Bounds on the magnetization curve of the spin-1 Heisenberg antiferromagnet on the simplex-decorated hyperhoneycomb lattice, J = (1/2, 1, 1/2, 3/4)

Spins 1 sit on the infinite hyperhoneycomb lattice with every site replaced by a fully connected group of sites, one for each of its bonds. Its 3D cell has twelve sites (A1 to A8, B1 to B4), and B4(0,0,−1) is B4 shifted by (0,0,−1) cells. Each cell's 18 bonds form four symmetry classes:
class 1, J₁ = 1/2: A1–B1, A2–B2, A3–B1, A4–B3, A5–B3, A6–B4, A7–B2, A8–B4 (making three-site paths)
class 2, J₂ = 1: A1–A3, A2–A7, A4–A5, A6–A8 (making dimers)
class 3, J₃ = 1/2: B1–B3, B2–B4(0,0,−1) (making dimers)
class 4, J₄ = 3/4: A1–A2, A3–A7(0,1,0), A4–A6, A5–A8(−1,0,0) (making dimers)
H = Σ J Sᵢ·Sⱼ − h Σ Sᶻᵢ counts each bond once, with ħ = 1. Bound the ground-state energy per site e at every h ≥ 0, and the field h* at which all spins become polarized.

Decimal bounds and ranges are rounded outwards (lower ends down, upper ends up), the cone's coefficient of sin²θ up and its highest h down. Gaps and the trial energy's size come from the rounded bounds.

Let c₁, c₂, c₃, c₄ be the mean of ⟨S·S⟩ over each class, and m that of ⟨Sᶻ⟩, which by site letter is m = (2/3)m(A) + (1/3)m(B). Then e = (1/3)c₁ + (1/3)c₂ + (1/12)c₃ + (1/4)c₄ − hm. A piece with total spin T has Tᶻ ≤ T, so any rising line under its levels, plotted against T, is an operator inequality in Tᶻ. Averaged over the piece's symmetry copies, it holds for these means in any state. S₁, S₂, … are a piece's spins as listed, and a sum of spins shares its letter with its quantum number.

The bond A1–B1 has levels −2, −1, 1 at T = 0, 1, 2, so c₁ ≥ max[−2, m(A) + m(B) − 2, 2m(A) + 2m(B) − 3].
The bond A1–A3 likewise gives c₂ ≥ max[−2, 2m(A) − 2, 4m(A) − 3].
The bond B1–B3 likewise gives c₃ ≥ max[−2, 2m(B) − 2, 4m(B) − 3].
The bond A1–A2 likewise gives c₄ ≥ max[−2, 2m(A) − 2, 4m(A) − 3].
(a) On the triangle {A1, A3, B1}, T = S₁+S₂+S₃ gives S₁·S₂ + S₁·S₃ + S₂·S₃ = (1/2)T(T+1) − 3. Its lowest level for each T is −3, −2, 0, 3 at T = 0, 1, 2, 3, and Tᶻ averages to 2m(A) + m(B). So
  2c₁ + c₂ ≥ max[−3, 2m(A) + m(B) − 3, 4m(A) + 2m(B) − 4, 6m(A) + 3m(B) − 6].
(b) On the two-arm star {A1, A2, A3}, K = S₂+S₃ and T = S₁+K give S₁·K = (1/2)T(T+1) − (1/2)K(K+1) − 1. Its lowest level for each T is −2, −3, −1, 2 at T = 0, 1, 2, 3, and Tᶻ averages to 3m(A). So
  c₂ + c₄ ≥ max[−3, 6m(A) − 5, 9m(A) − 7].
(c) On the tailed triangle {A1, A2, A3, B1}, K = S₃+S₄, L = S₂+K and T = S₁+L give 2S₁·L + S₃·S₄ = T(T+1) − L(L+1) + (1/2)K(K+1) − 4. Its lowest level for each T is −6, −7, −7, −1, 7 at T = 0, 1, 2, 3, 4, and Tᶻ averages to 3m(A) + m(B). So
  3c₁ + 2c₂ + 2c₄ ≥ max[−7, 18m(A) + 6m(B) − 19, 24m(A) + 8m(B) − 25].

Minimizing e under these, with c₁ ≤ 1, c₂ ≤ 1, c₃ ≤ 1, c₄ ≤ 1, |m(A)| ≤ 1 and |m(B)| ≤ 1, gives a broken line:
h | optimal c₁, c₂, c₃, c₄ | optimal m(A), m(B) | e ≥
0 to 1/4 | −1/3, −2, −2, −1 | 0, 0 | −43/36
1/4 to 5/12 | −1/3, −3/2, −2, −3/2 | 1/4, 0 | −83/72 − (1/6)h
5/12 to 11/20 | −1/2, −11/8, −2, −11/8 | 5/16, 0 | −109/96 − (5/24)h
11/20 to 1 | −1/3, −3/2, −4/3, −3/2 | 1/4, 1/3 | −79/72 − (5/18)h
1 to 2 | −1/4, −3/2, −1, −3/2 | 1/4, 1/2 | −25/24 − (1/3)h
2 to 9/4 | 1/4, −3/2, 1, −3/2 | 1/4, 1 | −17/24 − (1/2)h
9/4 to 4 | 1/2, −1, 1, −1 | 1/2, 1 | −1/3 − (2/3)h
above 4 | 1, 1, 1, 1 | 1, 1 | 1 − h
As e is concave in h, and its slope is at least −1, only the corners need proof, each by a positive combination of the inequalities. For example:
  h = 0: e = (1/12)c₂ + (1/12)c₃ + (1/36)(c₂ + c₄) + (1/9)(3c₁ + 2c₂ + 2c₄) ≥ −1/6 − 1/6 − 1/12 − 7/9 = −43/36
  h = 1: e = (1/24)(c₂ − 2m(A)) + (1/12)(c₃ − 2m(B)) + (1/8)(c₄ − 2m(A)) + (1/6)(2c₁ + c₂ − 2m(A) − m(B)) + (1/8)(c₂ + c₄) ≥ −1/12 − 1/6 − 1/4 − 1/2 − 3/8 = −11/8
  h = 4: e = (1/2)(−m(B)) + (1/6)(c₂ − 4m(A)) + (1/12)(c₃ − 4m(B)) + (1/4)(c₄ − 4m(A)) + (1/6)(2c₁ + c₂ − 6m(A) − 3m(B)) ≥ −1/2 − 1/2 − 1/4 − 3/4 − 1 = −3

Trial states give upper bounds. In the cone state the spins have azimuth 0° at A1, 180° at A2, 150° at A3, 180° at A4, 330° at A5, 0° at A6, 30° at A7, 210° at A8, 255° at B1, 285° at B2, 75° at B3, 105° at B4, advancing by 60°, 300° and 0° per cell along the axes, and one polar angle θ. So e ≤ −0.7082 sin²θ + cos²θ − h cos θ, which is least at cos θ ≈ 0.2927 h, up to 1.
State 1 has each class-2 bond at its lowest level with T = Tᶻ = 0, and the other spins up: c₁ = 0, c₂ = −2, c₃ = 1, c₄ = 0 and m = 1/3, so e ≤ −7/12 − (1/3)h.
State 2 has each class-2 bond at its lowest level with T = Tᶻ = 1, and the other spins up: c₁ = 1/2, c₂ = −1, c₃ = 1, c₄ = 1/4 and m = 2/3, so e ≤ −1/48 − (2/3)h.
State 3 has all spins up: c₁ = 1, c₂ = 1, c₃ = 1, c₄ = 1 and m = 1, so e ≤ 1 − h.

The pieces are added one at a time below. Gaps are relative to 0.708, the size of the trial energy at h = 0. The last column is what the inequalities allow once e is at most the trial energy, before that is rounded.
h | e ≥ from bonds | with (a) | with (b) | with (c) | e ≤ | gap | m over its saturated value
0 | −2.000 | −1.500 | −1.334 | −1.195 | −0.708 (cone) | 69% | ≤ 0.51
1 | −2.000 | −1.500 | −1.375 | −1.375 | −0.916 (state 1) | 65% | ≤ 0.70
2 | −2.084 | −1.750 | −1.709 | −1.709 | −1.354 (state 2) | 50% | 0.09 to 0.83
3 | −2.500 | −2.334 | −2.334 | −2.334 | −2.025 (cone) | 44% | 0.32 to 0.98

Above h = 4 the lower bound equals the polarized state's energy, so h* ≤ 4. The cone is lower than that state up to h = 3.416. Small tilts εu, with u = 0, 0, 0, 1, −1, −1, 0, 1, 0, 0, 0, 0 on A1, A2, A3, A4, A5, A6, A7, A8, B1, B2, B3, B4, do better. As Σ(uᵢ − uⱼ)² is 4, 8, 0 and 8 by class, they change a cell's energy by ε²/2 times hΣSᵢuᵢ² − ΣJSᵢSⱼ(uᵢ − uⱼ)² = 4h − 16, which is negative for h < 4. So h* = 4 exactly.